Is there a bond in the 7iσ state of FH⁹⁺?

An electron in ℝ³ has H = −½Δ − 9/r_A − 1/r_B in atomic units, with A and B fixed R apart. In ξ = (r_A+r_B)/R and η = (r_B−r_A)/R, the level that becomes 7i in the united atom, 7iσ, has axial angular momentum m = 0, no node in ξ and 6 nodes in η. With its energy E(R), does W = E + 9/R have a well, or dip under its limit at infinite R?

Bounds are rounded outwards (lower ones down, upper ones up), with the well's depth rounded down and distances after "good to" up. The percentage comes from the printed numbers.

The levels 1sσ, 2pσ, … differ only in η nodes and never cross. At large R the first 6 go to A's n = 1 to 6, so 7iσ ends at −81/98 on A, with n = 7 and parabolic numbers n₁ = 0, n₂ = 6. There W ≈ −81/98 + 8/R − 7/R² − 1372/(27R³) (uncertified), which repels at long range through the charges 1 and 8 of the fragments.

With E = −2p²/R², 2r_Ar_B(H−E) is the sum of X = −∂(ξ²−1)∂ + p²(ξ²−1) − 10Rξ on ξ > 1 and Y = −∂(1−η²)∂ + p²(1−η²) − 8Rη on |η| < 1. X's lowest eigenvalue α and Y's seventh β grow with p and cancel at the level, so 7iσ lies above a trial energy exactly when α + β > 0 there. On Laguerre and Legendre series, X and Y are diagonal plus a sum of squares. Dropping the squares beyond a cut gives exact floors under α and β, and zeroing the coefficients beyond it gives ceilings.
An uncertified scan of the curve suggests three distances, and their energies the trial value W = −0.504, where p² = 4.5R + 0.252R²:
R = 12, p² ≈ 90.288: α ≥ −107.3 and β ≥ 107.4, so α + β ≥ 0.1.
R = 14, p² ≈ 112.39: α ≤ −125.35 and β ≤ 125.32, so α + β ≤ −0.03.
R = 16, p² ≈ 136.51: α ≥ −143.41 and β ≥ 143.43, so α + β ≥ 0.02.
So W is under −0.504 at 14 but above it at 12 and 16, and has a minimum between. Shorter cuts at N Laguerre and L Legendre terms show how many that takes:
N | L | W(12) ≥ | W(14) ≤ | W(16) ≥ | well? | time
2 | 12 | −0.9973 | −0.4013 | −3.8944 | undecided | 6 ms
2 | 14 | −0.5483 | −0.5004 | −1.1524 | undecided | 6 ms
2 | 16 | −0.5416 | −0.5041 | −0.5357 | undecided | 6 ms
3 | 16 | −0.5044 | −0.5052 | −0.5034 | yes | 6 ms
3 | 18 | −0.4989 | −0.5054 | −0.5034 | yes | 6 ms
4 | 20 | −0.4982 | −0.5054 | −0.5032 | yes | 7 ms

Closer triples narrow it. W(13.2) is at least 3.9×10⁻⁵ under W(13) and 9.5×10⁻⁵ under W(13.4). W(13.14) is at least 1.1×10⁻⁶ under W(13.12) and 3.8×10⁻⁷ under W(13.16). W(13.145) is at least 1.5×10⁻⁹ under W(13.144) and 2.2×10⁻⁹ under W(13.146). So a minimum lies within 0.001 of 13.145, where W ≤ −0.50618.

Here are more enclosures along 7iσ. The kinetic energy T, and W's slope, which the virial theorem gives as −(W+T)/R from unrounded values, are uncertified.
R | E | W + 81/98 | T | slope
7.9 | [−1.301, −1.300] | [0.664, 0.666] | 1.48 | −0.17
11 | [−1.2773, −1.2772] | [0.3674, 0.3676] | 1.03 | −0.052
13.2 | [−1.1881, −1.1880] | [0.3202, 0.3204] | 0.504 | 0.00020
16 | [−1.0657, −1.0656] | [0.3233, 0.3235] | 0.489 | 0.00087
21 | [−0.9296, −0.9295] | [0.3255, 0.3257] | 0.497 | 0.00019
23.2 | [−0.8889, −0.8888] | [0.3255, 0.3257] | 0.793 | −0.013
33 | [−0.8652, −0.8651] | [0.2340, 0.2342] | 0.816 | −0.0068

To cover the gaps between these points, note that the product RE falls as R grows, with slope −T. So a floor under E at R keeps W ≥ −0.51 inwards as far as (RE + 9)/(−0.51):
E(23.2) ≥ −0.8889 gives RW ≥ −11.62248, good to 22.79.
E(22.79) ≥ −0.8957 gives RW ≥ −11.413003, good to 22.38.
E(22.38) ≥ −0.9029 gives RW ≥ −11.206902, good to 21.98.
E(21.98) ≥ −0.9103 gives RW ≥ −11.008394, good to 21.59.
E(21.59) ≥ −0.9178 gives RW ≥ −10.815302, good to 21.21.
E(21.21) ≥ −0.9253 gives RW ≥ −10.625613, good to 20.84.
E(20.84) ≥ −0.9329 gives RW ≥ −10.441636, good to 20.48.
E(20.48) ≥ −0.9406 gives RW ≥ −10.263488, good to 20.13.
E(20.13) ≥ −0.9483 gives RW ≥ −10.089279, good to 19.79.
E(19.79) ≥ −0.9561 gives RW ≥ −9.921219, good to 19.46.
In all, 59 steps reach 0, the shortest 0.095 long at R = 13.1. W ≥ −0.507 takes 131 steps (0.8 s). W ≥ −0.50632 takes 296 steps (2.3 s).

So the least W for R ≤ 23.2 is in [−0.50632, −0.50618], a gap of 2.6% of the depth 0.00529 that comes next. Leaving the well outwards costs at least 0.00529 hartree, as W(23.2) ≥ −0.50089. Its bottom is at least 0.32 above −81/98, so this well is only metastable.